A ladder of bounds on the lowest ¹Σ⁺, ³Σ⁺, ³Π and ¹Π levels of LiHe³⁺ at R = 3 bohr

Two electrons move in the continuum around fixed nuclei: Li and He are a distance R apart, where R = 3. In atomic units Ĥ = h₁ + h₂ + 1/r₁₂, with h = −∇²/2 − 3/r_Li − 2/r_He. Energies omit the nuclear repulsion, 6/3 = 2. The point group is C∞v, of whose rotations about the z axis only multiples of 45° are used to sort the states. In each of the sectors ¹Σ⁺ (totally symmetric), ³Σ⁺, ³Π (transforming like x) and ¹Π, the levels are E₀ ≤ E₁ ≤ …, with each multiplet counted once. Enclose E₀.

Bounds are rounded outwards (lower ones and ρ down, upper ones up). Percentage gaps come from the printed numbers.

The simplest bound unites the centres. With the hydrogen-like g_A = −∇²/2 − 5/r_A, h = (3/5)g_Li + (2/5)g_He, so dropping the repulsion and filling each g's shells gives at least −25 for singlets (1s²) and −15.625 for triplets (1s 2s). The states of h below −0.562 are counted by the eigenvalues above 1 of its Birman–Schwinger kernel. Expanding that in 1300 Sturmians, with a bound on the rest, shows that eigenvalue number 32 is at most 0.981, so there are only 31: 11×σ + 6×π + 3×δ + φ. Gaussian orbitals |i⟩ approximate those, and 8×σ + 4×π + δ more allow for correlation. Bounds on their residuals prove h ≥ Σ eᵢ|i⟩⟨i| − 0.562(1 − P), where P projects on all 49. These are the main ones used below, with their radius about the centre of charge, their mean inverse distance from each kind of centre (which shows where they sit) and their e:

orbital | √⟨r²⟩ | ⟨1/r_Li⟩ | ⟨1/r_He⟩ | e
1σ | 1.32 | 3.00 | 0.33 | −5.172
2σ | 1.91 | 0.35 | 1.96 | −3.022
3σ | 1.57 | 0.76 | 0.62 | −1.940
1π | 1.98 | 0.74 | 0.36 | −1.782
4σ | 2.6 | 0.78 | 0.26 | −1.627
2π | 2.6 | 0.42 | 0.55 | −1.338
5σ | 3.4 | 0.29 | 0.54 | −1.209
3π | 4.0 | 0.36 | 0.25 | −0.937
4π | 3.4 | 0.35 | 0.37 | −0.862

¹Σ⁺ has 19·20/2 (σ⊗σ) + 10·11/2 (π⊗π) + 4·5/2 (δ⊗δ) + 1·2/2 (φ⊗φ) = 256 configurations. ³Σ⁺ has 19·18/2 (σ⊗σ) + 10·9/2 (π⊗π) + 4·3/2 (δ⊗δ) = 222 configurations. ³Π has 19·10 (σ⊗π) + 10·4 (π⊗δ) + 4·1 (δ⊗φ) = 234 configurations. ¹Π has 19·10 (σ⊗π) + 10·4 (π⊗δ) + 4·1 (δ⊗φ) = 234 configurations. Without repulsion a configuration has its bare energy, the sum of its e. A state with an electron outside P is only known to lie above −5.172 − 0.562 = −5.734, a ceiling on every bound from these orbitals. Bazley's projection restores part of the repulsion: by Cauchy–Schwarz, 1/r₁₂ is at least the operator that is (Q r₁₂ Q)⁻¹ on a set Q of configurations and 0 elsewhere, so that replacement lowers every level.

Alone in Q, a configuration is lifted by 1/⟨r₁₂⟩, which is less than its true ⟨1/r₁₂⟩, while the others stay at their bare energies. The lowest few are:

sector | configuration | bare | ⟨r₁₂⟩ | bare + 1/⟨r₁₂⟩ | ⟨1/r₁₂⟩
¹Σ⁺ | (1σ)² | −5.172 − 5.172 = −10.344 | 0.7295 | −8.97 | 1.88
¹Σ⁺ | 1σ 2σ | −5.172 − 3.022 = −8.194 | 2.998 | −7.86 | 0.354
¹Σ⁺ | 1σ 3σ | −5.172 − 1.940 = −7.112 | 1.846 | −6.57 | 0.759
¹Σ⁺ | 1σ 4σ | −5.172 − 1.627 = −6.799 | 1.836 | −6.25 | 0.761
³Σ⁺ | 1σ 2σ | −5.172 − 3.022 = −8.194 | 3.000 | −7.86 | 0.351
³Σ⁺ | 1σ 3σ | −5.172 − 1.940 = −7.112 | 1.918 | −6.59 | 0.635
³Σ⁺ | 1σ 4σ | −5.172 − 1.627 = −6.799 | 1.892 | −6.27 | 0.633
³Σ⁺ | 1σ 5σ | −5.172 − 1.209 = −6.381 | 4.048 | −6.13 | 0.280
³Π | 1σ 1π | −5.172 − 1.782 = −6.954 | 1.826 | −6.41 | 0.667
³Π | 1σ 2π | −5.172 − 1.338 = −6.510 | 3.051 | −6.18 | 0.398
³Π | 1σ 3π | −5.172 − 0.937 = −6.109 | 3.583 | −5.83 | 0.350
³Π | 1σ 4π | −5.172 − 0.862 = −6.034 | 3.562 | −5.75 | 0.348
¹Π | 1σ 1π | −5.172 − 1.782 = −6.954 | 1.739 | −6.38 | 0.765
¹Π | 1σ 2π | −5.172 − 1.338 = −6.510 | 3.033 | −6.18 | 0.422
¹Π | 1σ 3π | −5.172 − 0.937 = −6.109 | 3.571 | −5.83 | 0.370
¹Π | 1σ 4π | −5.172 − 0.862 = −6.034 | 3.557 | −5.75 | 0.357

With Q made of all configurations of the lowest orbitals (27 s in all), each sector's first two levels are bounded as follows:

orbitals | size of Q in ¹Σ⁺ | E₀ ≥ | E₁ ≥ | size of Q in ³Σ⁺ | E₀ ≥ | E₁ ≥ | size of Q in ³Π | E₀ ≥ | E₁ ≥ | size of Q in ¹Π | E₀ ≥ | E₁ ≥
1 | 1 | −8.974 | −8.194 | 0 | −8.194 | −7.112 | 0 | −6.954 | −6.510 | 0 | −6.954 | −6.510
2 | 3 | −8.973 | −7.860 | 1 | −7.861 | −7.112 | 0 | −6.954 | −6.510 | 0 | −6.954 | −6.510
3 | 6 | −8.955 | −7.855 | 3 | −7.856 | −6.799 | 0 | −6.954 | −6.510 | 0 | −6.954 | −6.510
5 | 7 | −8.953 | −7.854 | 3 | −7.856 | −6.799 | 3 | −6.510 | −6.406 | 3 | −6.510 | −6.379
8 | 13 | −8.931 | −7.854 | 7 | −7.855 | −6.578 | 8 | −6.411 | −6.139 | 8 | −6.393 | −6.123
12 | 25 | −8.926 | −7.851 | 16 | −7.853 | −6.566 | 14 | −6.411 | −6.138 | 14 | −6.391 | −6.122
18 | 47 | −8.916 | −7.851 | 34 | −7.853 | −6.560 | 36 | −6.402 | −6.134 | 36 | −6.382 | −6.118
31 | 94 | −8.911 | −7.850 | 73 | −7.852 | −6.556 | 87 | −6.399 | −6.128 | 87 | −6.379 | −6.111
39 | 163 | −8.874 | −7.848 | 136 | −7.850 | −6.543 | 147 | −6.394 | −6.119 | 147 | −6.374 | −6.100
49 | 256 | −8.730 | −7.846 | 222 | −7.849 | −6.531 | 234 | −6.383 | −6.110 | 234 | −6.361 | −6.086

For a normalized ψ of K symmetrized correlated Gaussians, λ = ⟨Ĥ⟩ is an upper bound and r = (Ĥ − λ)ψ is the residual. If λ < ρ ≤ E₁, then (Ĥ − E₀)(Ĥ − ρ) ≥ 0, which gives Temple's E₀ ≥ λ − ‖r‖²/(ρ − λ). Even with half its kinetic energy, h is certified to stay above −10.9. So with T the electrons' kinetic energy and any s > 0, Ĥ + c ≥ (T + s)/2 for c = 21.8 + s/2. Dividing the product by Ĥ + c discounts the residual's short wavelengths, and gives the weighted bound E₀ ≥ λ − μ(ρ + c)/(ρ − λ) for a certified μ ≥ 2⟨r|(T + s)⁻¹|r⟩. Both norms are rounded up far enough to cover the rounding of λ.

¹Σ⁺ has ρ = −7.846, s = 5 and c = 24.3:

K | λ | ‖r‖² | μ | Temple's bound | weighted bound | seconds
2 | −8.426 | 35.9 | 0.395 | −70.4 | −19.632 | 0.09
4 | −8.572 | 23.0 | 0.107 | −40.3 | −10.998 | 0.2
8 | −8.612 | 12.3 | 0.0156 | −24.7 | −8.948 | 0.4
16 | −8.6180 | 5.71 | 0.00230 | −16.02 | −8.6671 | 0.8
32 | −8.61903 | 2.71 | 0.000324 | −12.13 | −8.62593 | 1.7
64 | −8.619160 | 0.716 | 2.11×10⁻⁵ | −9.546 | −8.619610 | 4.2
128 | −8.6191686 | 0.384 | 1.27×10⁻⁶ | −9.116 | −8.6191957 | 11

In the last row ρ − λ = 0.7731686, so the weighted bound subtracts 1.27×10⁻⁶·16.454/0.7731686 ≤ 0.0000271.

³Σ⁺ has ρ = −6.531, s = 5 and c = 24.3:

K | λ | ‖r‖² | μ | Temple's bound | weighted bound | seconds
2 | −7.408 | 27.8 | 0.597 | −39.2 | −19.504 | 0.07
4 | −7.728 | 21.1 | 0.190 | −25.4 | −10.549 | 0.1
8 | −7.818 | 13.5 | 0.0420 | −18.4 | −8.398 | 0.3
16 | −7.8384 | 6.41 | 0.00551 | −12.75 | −7.9133 | 0.8
32 | −7.84067 | 2.37 | 0.000467 | −9.66 | −7.84701 | 1.5
64 | −7.840869 | 0.816 | 3.83×10⁻⁵ | −8.464 | −7.841389 | 3.6
128 | −7.8408830 | 0.406 | 3.57×10⁻⁶ | −8.151 | −7.8409315 | 9.5

In the last row ρ − λ = 1.3098830, so the weighted bound subtracts 3.57×10⁻⁶·17.769/1.3098830 ≤ 0.0000485.

³Π has ρ = −6.11, s = 5 and c = 24.3 (its Gaussians also reach ³Φ, which Bazley's bound puts above −5.734):

K | λ | ‖r‖² | μ | Temple's bound | weighted bound | seconds
4 | −6.299 | 16.5 | 0.0912 | −93.7 | −15.077 | 0.2
8 | −6.354 | 10.5 | 0.0322 | −49.4 | −8.755 | 0.5
16 | −6.371 | 5.72 | 0.00618 | −28.3 | −6.802 | 1.1
32 | −6.3751 | 2.80 | 0.000969 | −17.0 | −6.4416 | 2.6
64 | −6.37550 | 1.33 | 0.000142 | −11.39 | −6.38523 | 6.0
128 | −6.37555 | 0.485 | 2.95×10⁻⁵ | −8.21 | −6.37758 | 16
256 | −6.375562 | 0.452 | 9.00×10⁻⁶ | −8.08 | −6.376179 | 48

In the last row ρ − λ = 0.265562, so the weighted bound subtracts 9.00×10⁻⁶·18.19/0.265562 ≤ 0.000617.

¹Π has ρ = −6.086, s = 5 and c = 24.3 (its Gaussians also reach ¹Φ, which Bazley's bound puts above −5.734):

K | λ | ‖r‖² | μ | Temple's bound | weighted bound | seconds
4 | −6.277 | 16.5 | 0.0872 | −92.7 | −14.593 | 0.2
8 | −6.331 | 10.4 | 0.0304 | −48.8 | −8.592 | 0.5
16 | −6.346 | 4.59 | 0.00784 | −24.0 | −6.896 | 1
32 | −6.3500 | 2.61 | 0.000934 | −16.24 | −6.4145 | 2.1
64 | −6.3505 | 0.912 | 0.000152 | −9.80 | −6.3610 | 4.8
128 | −6.35056 | 0.631 | 3.54×10⁻⁵ | −8.74 | −6.35300 | 14
256 | −6.350578 | 0.451 | 8.85×10⁻⁶ | −8.06 | −6.351188 | 48

In the last row ρ − λ = 0.264578, so the weighted bound subtracts 8.85×10⁻⁶·18.214/0.264578 ≤ 0.000610.

Here are the lower bounds together. In brackets is each one's gap to the best upper bound, relative to the ionization energy (the ion's ground energy, from a separate trial function, less this level's upper bound: −5.168 + 8.619 = 3.451 for ¹Σ⁺, −5.168 + 7.840 = 2.672 for ³Σ⁺, −5.168 + 6.375 = 1.207 for ³Π, −5.168 + 6.350 = 1.182 for ¹Π).

method | ¹Σ⁺ | ³Σ⁺ | ³Π | ¹Π
united centres | −25 (475%) | −15.625 (291%) | −15.625 (766%) | −25 (1578%)
bare | −10.344 (50%) | −8.194 (13%) | −6.954 (48%) | −6.954 (51%)
Bazley, one configuration | −8.974 (10%) | −7.861 (0.75%) | −6.510 (11%) | −6.510 (13%)
Bazley, 49 orbitals | −8.730 (3.2%) | −7.849 (0.30%) | −6.383 (0.62%) | −6.361 (0.88%)
Temple | −9.116 (14%) | −8.151 (12%) | −8.08 (141%) | −8.06 (145%)
weighted | −8.6191957 (0.00079%) | −7.8409315 (0.0018%) | −6.376179 (0.051%) | −6.351188 (0.052%)
E₀ ∈ | [−8.6191957, −8.6191686] | [−7.8409315, −7.8408830] | [−6.376179, −6.375562] | [−6.351188, −6.350578]

³Σ⁺ − ¹Σ⁺ is in [0.7782371, 0.7783127], and the first row whose bound on ³Σ⁺ proves that order is "bare". ³Π − ¹Σ⁺ is in [2.2429896, 2.2436337], and the first row whose bound on ³Π proves that order is "bare". ¹Π − ¹Σ⁺ is in [2.2679806, 2.2686177], and the first row whose bound on ¹Π proves that order is "bare". Adding 2 for the centres puts ¹Σ⁺ above −6.620, at least 0.602 above separated ground-state Li⁺ + He²⁺ (at most −(3 − 5/16)² ≤ −7.222, by a screened 1s² trial function). Adding 2 for the centres puts ³Σ⁺ above −5.841, at least 0.659 above separated ground-state Li²⁺ + He⁺ (−9/2 − 2 = −6.5). The lowest triplet is ³Σ⁺, as the same methods give ³Π ≥ −6.376179, ³Δ ≥ −5.882 and at least −5.734 in every other sector. The last trial functions have these means, which are not bounds (Σ runs over the electrons, and equivalent centres are averaged):

state | kinetic energy | r₁₂ | 1/r₁₂ | Σ1/r_Li | Σ1/r_He
¹Σ⁺ | 7.257 | 0.868 | 1.562 | 5.363 | 0.674
³Σ⁺ | 6.485 | 3.05 | 0.342 | 3.343 | 2.320
³Π | 5.148 | 2.55 | 0.475 | 3.482 | 0.776
¹Π | 5.154 | 2.69 | 0.455 | 3.454 | 0.799